Uncertainty principles compared for a quartic-plus-sextic potential in three dimensions

(a) A particle in three dimensions has H = −∇² + V with V = 4r⁶ + r⁴ (ħ²/2m = 1). E₀ is its lowest energy. Find which inequalities for the kinetic energy T bound E₀, and how well.
(b) E₀ is its lowest energy with angular momentum ℓ = 2. The rest is as in (a).
(c) E₀ is its lowest energy with angular momentum ℓ = 3. The rest is as in (a).

Bounds are rounded outwards (lower ones down, upper ones up). Gaps and percentages come from the rounded numbers as printed.

(a) The ground state has no node, so work among radial states. Here ∇²ψ = ψ″ + 2ψ′/r, with weight r².

The radial field r^q has divergence (q + 2)r^(q − 1), so Cauchy–Schwarz gives 4T⟨r^(2q)⟩ ≥ (q + 2)²⟨r^(q − 1)⟩². The power means ⟨r^k⟩^(1/k) grow with k.

Hardy, q = −1. T ≥ (1/4)⟨1/r²⟩, so H ≥ U = 4r⁶ + r⁴ + 1/(4r²), and
  r²(U − 1) = 4r⁸ + r⁶ − r² + 1/4 = r²(r² − 1/3)²(4r² + 11/3) + 2(r² − 19/54)² + 7/2916 ≥ 0
gives E₀ ≥ 1.

Coulomb, q = 0. With s = 1/⟨1/r⟩, T ≥ 1/s², while ⟨r⁶⟩ ≥ s⁶ and ⟨r⁴⟩ ≥ s⁴. So ⟨H⟩ ≥ F = 4s⁶ + s⁴ + 1/s², and
  s²(F − 11/4) = 4s⁸ + s⁶ − 11s²/4 + 1 = (s² − 1/2)²(4s⁴ + 5s² + 4) ≥ 0
gives E₀ ≥ 11/4 = 2.75.

Heisenberg, q = 1. With s = √⟨r²⟩, T ≥ 9/(4s²), while ⟨r⁶⟩ ≥ s⁶ and ⟨r⁴⟩ ≥ s⁴. So ⟨H⟩ ≥ F = 4s⁶ + s⁴ + 9/(4s²), and
  s²(F − 79/16) = 4s⁸ + s⁶ − 79s²/16 + 9/4 = (s² − 5/8)²(4s⁴ + 6s² + 431/76) + (81/304)(s² − 13/36)² ≥ 0
gives E₀ ≥ 79/16 > 4.937.

Upper bound. The mean energy of any trial state is at least E₀. The state ψ = e^(−ar²/2) has ⟨rⁿ⁺²⟩/⟨rⁿ⟩ = (n + 3)/(2a), and kinetic energy 3a/2. So ⟨H⟩ = 3a/2 + 105/(2a³) + 15/(4a²), which has a minimum near a = 3.32, and a = 3 gives E₀ ≤ 9/2 + 35/18 + 5/12 = 247/36 < 6.862.

A more flexible state does better. Take ψ = (1 + 2r²)φ with φ = e^(−5r²/2), so that ψ′/φ = −10r³ − r. Averaging over the normalized φ², ⟨rⁿ⁺²⟩/⟨rⁿ⟩ = (n + 3)/10, so ⟨r²⟩ = 3/10, ⟨r⁴⟩ = 3/20, ⟨r⁶⟩ = 21/200, ⟨r⁸⟩ = 189/2000 and ⟨r¹⁰⟩ = 2079/20000. Then
  norm = ⟨4r⁴ + 4r² + 1⟩ = 3/5 + 6/5 + 1 = 14/5
  kinetic = ⟨100r⁶ + 20r⁴ + r²⟩ = 21/2 + 3 + 3/10 = 69/5
  potential = ⟨16r¹⁰ + 20r⁸ + 8r⁶ + r⁴⟩ = 2079/1250 + 189/100 + 21/25 + 3/20 = 5679/1250
and E₀ ≤ (69/5 + 5679/1250)/(14/5) = 22929/3500 < 6.552.

So 4.937 ≤ E₀ ≤ 6.552, a gap of 25% of the zero-point energy. Numerically (uncertified) E₀ ≈ 6.5085. On the same scale the lower bounds 1.000, 2.750 and 4.937 miss it by 85%, 58% and 24%, and the upper bounds 6.862 and 6.552 by 5.4% and 0.67%.

(b) Writing ψ = r²Yf(r), with Y a spherical harmonic, makes f a radial function in 7 dimensions, with ∇²f = f″ + 6f′/r and weight r⁶.

The radial field r^q has divergence (q + 6)r^(q − 1), so Cauchy–Schwarz gives 4T⟨r^(2q)⟩ ≥ (q + 6)²⟨r^(q − 1)⟩².

Hardy, q = −1. T ≥ (25/4)⟨1/r²⟩, so H ≥ U = 4r⁶ + r⁴ + 25/(4r²), and
  r²(U − 83/8) = 4r⁸ + r⁶ − 83r²/8 + 25/4 = r²(r² − 3/4)²(4r² + 7) + (33/4)(r² − 229/264)² + 359/8448 ≥ 0
gives E₀ ≥ 83/8 > 10.37.

Coulomb, q = 0. With s = 1/⟨1/r⟩, T ≥ 9/s², while ⟨r⁶⟩ ≥ s⁶ and ⟨r⁴⟩ ≥ s⁴. So ⟨H⟩ ≥ F = 4s⁶ + s⁴ + 9/s², and
  s²(F − 41/3) = 4s⁸ + s⁶ − 41s²/3 + 9 = s²(s² − 7/8)²(4s² + 8) + (175/16)(s² − 19/21)² + 47/1008 ≥ 0
gives E₀ ≥ 41/3 > 13.66.

Heisenberg, q = 1. With s = √⟨r²⟩, T ≥ 49/(4s²), while ⟨r⁶⟩ ≥ s⁶ and ⟨r⁴⟩ ≥ s⁴. So ⟨H⟩ ≥ F = 4s⁶ + s⁴ + 49/(4s²), and
  s²(F − 103/6) = 4s⁸ + s⁶ − 103s²/6 + 49/4 = s²(s² − 1)²(4s² + 9) + 14(s² − 157/168)² + 47/2016 ≥ 0
gives E₀ ≥ 103/6 > 17.16.

Upper bound. The state f = e^(−ar²/2) has ⟨rⁿ⁺²⟩/⟨rⁿ⟩ = (n + 7)/(2a), and kinetic energy 7a/2. So ⟨H⟩ = 7a/2 + 693/(2a³) + 63/(4a²), which has a minimum near a = 4.28, and a = 4 gives E₀ ≤ 14 + 693/128 + 63/64 = 2611/128 < 20.40.

A more flexible state does better. Take f = (1 + 4r²)φ with φ = e^(−3r²), so that f′/φ = 2r − 24r³. Averaging over the normalized φ², ⟨rⁿ⁺²⟩/⟨rⁿ⟩ = (n + 7)/12, so ⟨r²⟩ = 7/12, ⟨r⁴⟩ = 7/16, ⟨r⁶⟩ = 77/192, ⟨r⁸⟩ = 1001/2304 and ⟨r¹⁰⟩ = 5005/9216. Then
  norm = ⟨16r⁴ + 8r² + 1⟩ = 7 + 14/3 + 1 = 38/3
  kinetic = ⟨576r⁶ − 96r⁴ + 4r²⟩ = 231 − 42 + 7/3 = 574/3
  potential = ⟨64r¹⁰ + 48r⁸ + 12r⁶ + r⁴⟩ = 5005/144 + 1001/48 + 77/16 + 7/16 = 2191/36
and E₀ ≤ (574/3 + 2191/36)/(38/3) = 9079/456 < 19.92.

So 17.16 ≤ E₀ ≤ 19.92, a gap of 14% of the height above the bottom of the well. Numerically (uncertified) E₀ ≈ 19.804. On the same scale the lower bounds 10.37, 13.66 and 17.16 miss it by 48%, 31% and 13%, and the upper bounds 20.40 and 19.92 by 3.0% and 0.59%.

(c) Writing ψ = r³Yf(r), with Y a spherical harmonic, makes f a radial function in 9 dimensions, with ∇²f = f″ + 8f′/r and weight r⁸.

The radial field r^q has divergence (q + 8)r^(q − 1), so Cauchy–Schwarz gives 4T⟨r^(2q)⟩ ≥ (q + 8)²⟨r^(q − 1)⟩².

Hardy, q = −1. T ≥ (49/4)⟨1/r²⟩, so H ≥ U = 4r⁶ + r⁴ + 49/(4r²), and
  r²(U − 17) = 4r⁸ + r⁶ − 17r² + 49/4 = (r² − 1)²(4r⁴ + 9r² + 10) + 4(r² − 3/4)² ≥ 0
gives E₀ ≥ 17.

Coulomb, q = 0. With s = 1/⟨1/r⟩, T ≥ 16/s², while ⟨r⁶⟩ ≥ s⁶ and ⟨r⁴⟩ ≥ s⁴. So ⟨H⟩ ≥ F = 4s⁶ + s⁴ + 16/s², and
  s²(F − 167/8) = 4s⁸ + s⁶ − 167s²/8 + 16 = s²(s² − 1)²(4s² + 9) + 14(s² − 239/224)² + 223/3584 ≥ 0
gives E₀ ≥ 167/8 > 20.87.

Heisenberg, q = 1. With s = √⟨r²⟩, T ≥ 81/(4s²), while ⟨r⁶⟩ ≥ s⁶ and ⟨r⁴⟩ ≥ s⁴. So ⟨H⟩ ≥ F = 4s⁶ + s⁴ + 81/(4s²), and
  s²(F − 74/3) = 4s⁸ + s⁶ − 74s²/3 + 81/4 = s²(s² − 1)²(4s² + 9) + 14(s² − 101/84)² + 5/504 ≥ 0
gives E₀ ≥ 74/3 > 24.66.

Upper bound. The state f = e^(−ar²/2) has ⟨rⁿ⁺²⟩/⟨rⁿ⟩ = (n + 9)/(2a), and kinetic energy 9a/2. So ⟨H⟩ = 9a/2 + 1287/(2a³) + 99/(4a²), which has a minimum near a = 4.68, and a = 5 gives E₀ ≤ 45/2 + 1287/250 + 99/100 = 14319/500 < 28.64.

A more flexible state does better. Take f = (1 + 4r²)φ with φ = e^(−3r²), so that f′/φ = 2r − 24r³. Averaging over the normalized φ², ⟨rⁿ⁺²⟩/⟨rⁿ⟩ = (n + 9)/12, so ⟨r²⟩ = 3/4, ⟨r⁴⟩ = 11/16, ⟨r⁶⟩ = 143/192, ⟨r⁸⟩ = 715/768 and ⟨r¹⁰⟩ = 12155/9216. Then
  norm = ⟨16r⁴ + 8r² + 1⟩ = 11 + 6 + 1 = 18
  kinetic = ⟨576r⁶ − 96r⁴ + 4r²⟩ = 429 − 66 + 3 = 366
  potential = ⟨64r¹⁰ + 48r⁸ + 12r⁶ + r⁴⟩ = 12155/144 + 715/16 + 143/16 + 11/16 = 2497/18
and E₀ ≤ (366 + 2497/18)/18 = 9085/324 < 28.05.

So 24.66 ≤ E₀ ≤ 28.05, a gap of 12% of the height above the bottom of the well. Numerically (uncertified) E₀ ≈ 27.929. On the same scale the lower bounds 17.00, 20.87 and 24.66 miss it by 39%, 25% and 12%, and the upper bounds 28.64 and 28.05 by 2.5% and 0.43%.